Sturm sequences for a spin-1 condensate of 16 atoms

Three boson modes hold 16 atoms with n₊ = n₋, and H = Un₀n₊ + δn₊ + g(a₊†a₋†a₀² + h.c.). Enclose the two lowest levels E₀ and E₁ for
  (a) U = 2, δ = 8, g = 3
  (b) U = 3, δ = 2, g = 3
  (c) U = −2, δ = −6, g = 1

Bounds are rounded outwards (lower ones down, upper ones up), and square roots are rounded up. Percentages come from the rounded numbers as printed, and are rounded up.

(a) In the states with n₊ = k, for k = 0 to 8, H is tridiagonal, and the squared element from k to k + 1 is cₖ = g²(k + 1)²(16 − 2k)(15 − 2k). The diagonal is d = (0, 36, 64, 84, 96, 100, 96, 84, 64), and c = (2160, 6552, 10692, 12960, 12600, 9720, 5292, 1152). With √c ≤ (46.5, 81, 103.5, 113.9, 112.3, 98.6, 72.8, 34), Gershgorin gives E₀ ≥ −133.4. Gaussian elimination writes H − E as a sum of squares, weighted by the pivots q₀ = d₀ − E and qₖ₊₁ = dₖ₊₁ − E − cₖ/qₖ. By Sylvester's law of inertia, as many are negative as there are levels below E. They are exact fractions, shown rounded:
E | pivots (rounded) | levels below E
−110 | 110.00, 126.36, 122.15, 106.47, 84.27, 60.49, 45.30, 77.19, 159.08 | 0
−109 | 109.00, 125.18, 120.66, 104.39, 80.85, 53.15, 22.13, −46.17, 197.95 | 1
−59 | 59.00, 58.39, 10.79, −848.04, 170.28, 85.01, 40.65, 12.83, 33.20 | 1
−58 | 58.00, 56.76, 6.56, −1486.94, 162.72, 80.56, 33.35, −16.67, 191.09 | 2
So −110 < E₀ < −109 and −59 < E₁ < −58. E₁ − E₀ is 51 to within 2.0%.

(b) The diagonal is d = (0, 44, 76, 96, 104, 100, 84, 56, 16), and c = (2160, 6552, 10692, 12960, 12600, 9720, 5292, 1152). With √c ≤ (46.5, 81, 103.5, 113.9, 112.3, 98.6, 72.8, 34), Gershgorin gives E₀ ≥ −122.2.
E | pivots (rounded) | levels below E
−103 | 103.00, 126.03, 127.01, 114.82, 94.13, 69.14, 46.41, 44.98, 93.39 | 0
−102 | 102.00, 124.82, 125.51, 112.81, 91.12, 63.72, 33.45, −0.19, 6061.73 | 1
−59 | 59.00, 66.39, 36.31, −139.46, 255.93, 109.77, 54.45, 17.81, 10.31 | 1
−58 | 58.00, 64.76, 32.82, −171.73, 237.47, 104.94, 49.38, 6.82, −94.89 | 2
So −103 < E₀ < −102 and −59 < E₁ < −58. E₁ − E₀ is 44 to within 2.3%.

(c) The diagonal is d = (0, −34, −60, −78, −88, −90, −84, −70, −48), and c = (240, 728, 1188, 1440, 1400, 1080, 588, 128). With √c ≤ (15.5, 27, 34.5, 38, 37.5, 32.9, 24.3, 11.4), Gershgorin gives E₀ ≥ −163.5.
E | pivots (rounded) | levels below E
−149 | 149.00, 113.39, 82.58, 56.61, 35.56, 19.63, 10.00, 20.18, 94.66 | 0
−148 | 148.00, 112.38, 81.52, 55.43, 34.02, 16.85, −0.10, 5752.51, 99.98 | 1
−118 | 118.00, 81.97, 49.12, 15.81, −61.06, 50.93, 12.79, 2.04, 7.23 | 1
−117 | 117.00, 80.95, 48.01, 14.25, −72.03, 46.44, 9.74, −13.35, 78.59 | 2
So −149 < E₀ < −148 and −118 < E₁ < −117. E₁ − E₀ is 31 to within 3.3%.